Classical Heisenberg spins on the rectangular lattice, with J₁, J₂, J₃, J₅ and J₇

The infinite rectangular lattice consists of the integer points (x, y), with metric R² = x² + 2y². Each site has a classical unit vector S in three dimensions, and H = Σ J Sᵢ·Sⱼ, counting each pair once, with couplings labelled by symmetry class.

class | R² | example | pairs per site
1 | 1 | (0,0) to (1,0) | 1
2 | 2 | (0,0) to (0,1) | 1
3 | 3 | (0,0) to (1,1) | 2
5 | 6 | (0,0) to (2,1) | 2
7 | 9 | (0,0) to (1,2) | 2

Bound the ground-state energy per site, E₀, for (J₁, J₂, J₃, J₅, J₇) = (−3, 1, 2, 2, 1), (8, 2, 3, 2, −2), (−20, −3, −9, −1, 2) and (5, 5, 3, 3, −4).

The Luttinger–Tisza method relaxes |S| = 1 on every site to ⟨|S|²⟩ = 1 on average. The energy is then a quadratic form in Fourier modes, so E₀ ≥ min λ(k), where λ is Λ = ½ Σ J e^(ik·r), summed over the separations r. Here k·r = ux + vy.
Λ = J₁ cos u + J₂ cos v + 2J₃ cos u cos v + 2J₅ cos 2u cos v + 2J₇ cos u cos 2v

Symmetric points of the zone give:
k₁ = (0°, 0°): J₁ + J₂ + 2J₃ + 2J₅ + 2J₇
k₂ = (180°, 0°): J₂ + 2J₅ − J₁ − 2J₃ − 2J₇
k₃ = (0°, 180°): J₁ − J₂ − 2J₃ − 2J₅ + 2J₇
k₄ = (180°, 180°): 2J₃ − J₁ − J₂ − 2J₅ − 2J₇

For (−3, 1, 2, 2, 1), in terms of each class's mean C = ⟨Sᵢ·Sⱼ⟩, the energy per site is E = −3C₁ + C₂ + 4C₃ + 4C₅ + 2C₇ ≥ −14. A squared sum of the spins a, b, c, … of a cluster is never negative, and averaging it over the cluster's symmetry images constrains these means. Brackets give the classes of its pairs.
On the right triangle a (0,0), b (2,1), c (1,2) [bc in class 3; ab in 5; ac in 7], ⟨|a + 2b + c|²⟩ = 6 + 4C₃ + 4C₅ + 2C₇, so L₁ = 3 + 2C₃ + 2C₅ + C₇ ≥ 0. So E + 10 = 2L₁ + 3(1 − C₁) + (1 + C₂) ≥ 0.
In floating point, λ = 8, 2, −10, 0 at the symmetric points. The least found is −10, at k₃.
Collinear spins at azimuth k·r on the site at r, with k = (0°, 180°), all at polar angle 90° (as whenever none is given), have C = (1, −1, −1, −1, 1) and E = −10. So E₀ = −10. Relative to the size of the upper bound, the gaps were 40% (bonds) and 0 (squares). The lower bound used only ⟨|S|²⟩ = 1, so it holds for every mode. The uniform mode has eigenvalue 8, so at magnetization M, E ≥ −10 + 18M², and a field h ≥ 36, which adds −hM, saturates the spins.

For (8, 2, 3, 2, −2), E = 8C₁ + 2C₂ + 6C₃ + 4C₅ − 4C₇ ≥ −24.
On the 4-site cluster a (−1,−1), b (0,0), c (1,0), d (0,1) [bc in 1; bd in 2; ab, cd in 3; ac in 5; ad in 7], ⟨|a + b + c − d|²⟩ = 4 + 2C₁ − 2C₂ + 2C₅ − 2C₇, so L₂ = 2 + C₁ − C₂ + C₅ − C₇ ≥ 0.
On the parallelogram a (−1,0), b (0,0), c (0,1), d (1,1) [ab, cd in 1; bc in 2; ac, bd in 3; ad in 5], ⟨|a + b + c + d|²⟩ = 4 + 4C₁ + 2C₂ + 4C₃ + 2C₅, so L₃ = 2 + 2C₁ + C₂ + 2C₃ + C₅ ≥ 0. So E + 12 = L₂ + 3L₃ + (1 + C₁) + 3(1 − C₇) ≥ 0.
Here λ = 16, −4, −8, −4 at the symmetric points. A numerical search suggests the line k = (2q, q). Along it, with t = cos q, λ = 32t⁵ − 16t⁴ − 20t³ + 32t² − 12, which is least at t = 0. The least found is −12, at k = (180°, 90°).
Coplanar spins with k = (180°, 90°) have C = (−1, 0, 0, 0, 1) and E = −12. So E₀ = −12. The gaps were 100% (bonds) and 0 (squares).

For (−20, −3, −9, −1, 2), E = −20C₁ − 3C₂ − 18C₃ − 2C₅ + 4C₇ ≥ −47.
On (0,0), (1,0), (2,1) [ab in 1; bc in 3; ac in 5], ⟨|2b − a − c|²⟩ = 6 − 4C₁ − 4C₃ + 2C₅, so L₄ = 3 − 2C₁ − 2C₃ + C₅ ≥ 0.
On (0,0), (0,1), (1,2) [ab in 2; bc in 3; ac in 7], ⟨|2b − a − c|²⟩ = 6 − 4C₂ − 4C₃ + 2C₇, so L₅ = 3 − 2C₂ − 2C₃ + C₇ ≥ 0.
On the sites of L₁, ⟨|2b − a − c|²⟩ = 6 − 4C₃ − 4C₅ + 2C₇, so L₆ = 3 − 2C₃ − 2C₅ + C₇ ≥ 0. So E + 39 = 3L₄ + (3/2)L₅ + (5/2)L₆ + 14(1 − C₁) + 4(1 − C₃) ≥ 0.
Here λ = −39, 29, 7, 3 at the symmetric points. The least found is −39, at k₁.
Collinear spins with k = (0°, 0°) have C = (1, 1, 1, 1, 1) and E = −39. So E₀ = −39. The gaps were 21% (bonds) and 0 (squares).

For (5, 5, 3, 3, −4), E = 5C₁ + 5C₂ + 6C₃ + 6C₅ − 8C₇ ≥ −30. Better, E + 20 = (5/2)L₃ + (5/2)(1 + C₂) + (1 + C₃) + (7/2)(1 + C₅) + 8(1 − C₇) ≥ 0.
Here λ = 14, 8, −20, −2 at the symmetric points. The least found is −20, at k₃.
Collinear spins with k = (0°, 180°) have C = (1, −1, −1, −1, 1) and E = −20. So E₀ = −20. The gaps were 50% (bonds) and 0 (squares).